63 particles with the Coulomb repulsion 1/r in a periodic 2D cell

63 identical classical particles lie in a periodic cell of area 63, which is a square. They and their images interact by v(r) = 1/r, in a uniform neutralizing background. Enclose e₀, the least value of the energy per particle e.

Bounds, including those on the frustration, are rounded outwards (lower ones down, upper ones up) after allowing for numerical error, which can move even a round value. Gaps come from the printed bounds.

The edges are 7.937, 7.937, and the wave exp(2πik·x) with indices (n₁ n₂) has k² = q/63, where q = n₁² + n₂². Take Ewald's split v = s + w with s = erfc(√π r)/r, and let a hat denote the Fourier transform. Then e = b + ½ Σ s(r) + ½ Σ m ŵ(k). The first sum is over a particle's partners and images, averaged over particles, and the second over k ≠ 0, with m = |Σ exp(2πik·x)|²/3969. The constant is b = [−ŝ(0) − w(0)]/2 = −2. Both sums are nonnegative, so e₀ ≥ −2.0001.

A Bravais lattice fits if its reciprocal basis has integer indices with determinant ±63. The best found are:
basis | q | first three r (partners) | ½ Σ s | ½ Σ m ŵ | e, at most
(4 −7) (5 7) | 65, 74 | 1.016 (2), 1.084 (2), 1.134 (2) | 0.02077 | 0.02077 | −1.95846
(5 −6) (8 3) | 61, 73 | 0.984 (2), 1.076 (2), 1.195 (2) | 0.02265 | 0.02265 | −1.95470
(1 8) (8 1) | 65, 65 | 1.016 (4), 1.247 (2), 1.604 (2) | 0.022905 | 0.022905 | −1.95419
(3 7) (9 0) | 58, 81 | 0.959 (2), 1.134 (2), 1.162 (2) | 0.02391 | 0.02391 | −1.95218
None of 304 numerical descents beats the first.

Following Delsarte and Yudin, move a function g(x) = Σ g_k cos(2πk·x)/63 from the first sum to the second. Both stay nonnegative if g lies below s summed over images and g_k ≥ −ŵ(k), and the bound rises by [g₀ − g(0)]/2. Linear programs find g, and Taylor bounds on boxes prove the inequality. Gaps are relative to the 0.0415 between b and the upper bound. Unused waves have g_k = 0, so their ½ Σ m ŵ is dropped, which is listed for the best trial on the same scale. The relaxed (dual) optimum can give an unused wave an impossible m ≤ −0.002, and the first with k² < 5.5 is named.
q up to | waves | lower bound | gap | dropped | violated | seconds
20 | 68 | −1.9962 | 91% | 50% | m(4 3) = −0.36 | 0.1
41 | 136 | −1.9845 | 63% | 50% | m(6 3) = −0.38 | 0.3
68 | 220 | −1.9808 | 54% | 24% | m(6 6) = −0.021 | 0.3
137 | 436 | −1.96071 | 5.4% | under 0.1% | m(12 0) = −0.14 | 0.7
208 | 664 | −1.96016 | 4.1% | under 0.1% | m(13 7) = −0.072 | 0.9
317 | 996 | −1.96011 | 4.0% | under 0.1% | m(16 8) = −0.038 | 1.3
So −1.96011 ≤ e₀ ≤ −1.95846.

Some waves of the best certificate, with m averaged over those related by symmetry (uncertified; 0 means zero within the solvers' tolerance):
indices | number | q | k | ŵ | ŵ + g_k | m, relaxed | m, trial
(1 0) | 4 | 1 | 0.126 | 5.97 | 6.01 | 0 | 0
(1 1) | 4 | 2 | 0.178 | 3.68 | 3.71 | 0 | 0
(2 0) | 4 | 4 | 0.252 | 2.09 | 2.12 | 0 | 0
(5 5) | 4 | 50 | 0.891 | 0.0287 | 0.0107 | 0 | 0
(6 4) | 8 | 52 | 0.909 | 0.0251 | 0.00827 | 0 | 0
(7 2) | 8 | 53 | 0.917 | 0.0234 | 0.00716 | 0 | 0
(7 3) | 8 | 58 | 0.959 | 0.0169 | 0.0032 | 0 | 0
(6 5) | 8 | 61 | 0.984 | 0.0139 | 0.0017 | 0 | 0
(8 0) | 4 | 64 | 1.008 | 0.0114 | 0.00024 | 0 | 0
(7 4) | 8 | 65 | 1.016 | 0.0107 | 0.00043 | 0 | 0.25
(8 1) | 8 | 65 | 1.016 | 0.0107 | 0 | 0.0024 | 0
(8 2) | 8 | 68 | 1.039 | 0.00886 | 0 | 0.18 | 0
(6 6) | 4 | 72 | 1.069 | 0.00689 | 0 | 0.27 | 0
(8 3) | 8 | 73 | 1.076 | 0.00648 | 0 | 0.18 | 0
(7 5) | 8 | 74 | 1.084 | 0.00608 | 0 | 0.12 | 0.25
(8 4) | 8 | 80 | 1.127 | 0.00420 | 0 | 0.026 | 0
(9 0) | 4 | 81 | 1.134 | 0.00395 | 0 | 0.14 | 0.50
(9 1) | 8 | 82 | 1.141 | 0.00372 | 0 | 0.042 | 0
(7 6) | 8 | 85 | 1.162 | 0.00310 | 0.00048 | 0 | 0
(9 2) | 8 | 85 | 1.162 | 0.00310 | 0.00010 | 0 | 0
Over all waves, and from unrounded values, the trial's ½ Σ (ŵ + g_k) m is 35% of the gap, with 26% from (7 4), and its pairs' s − g is the rest.

The infinite triangular crystal has e = −1.960516. This cell provably frustrates it, by between 0.00040 and 0.0021 per particle.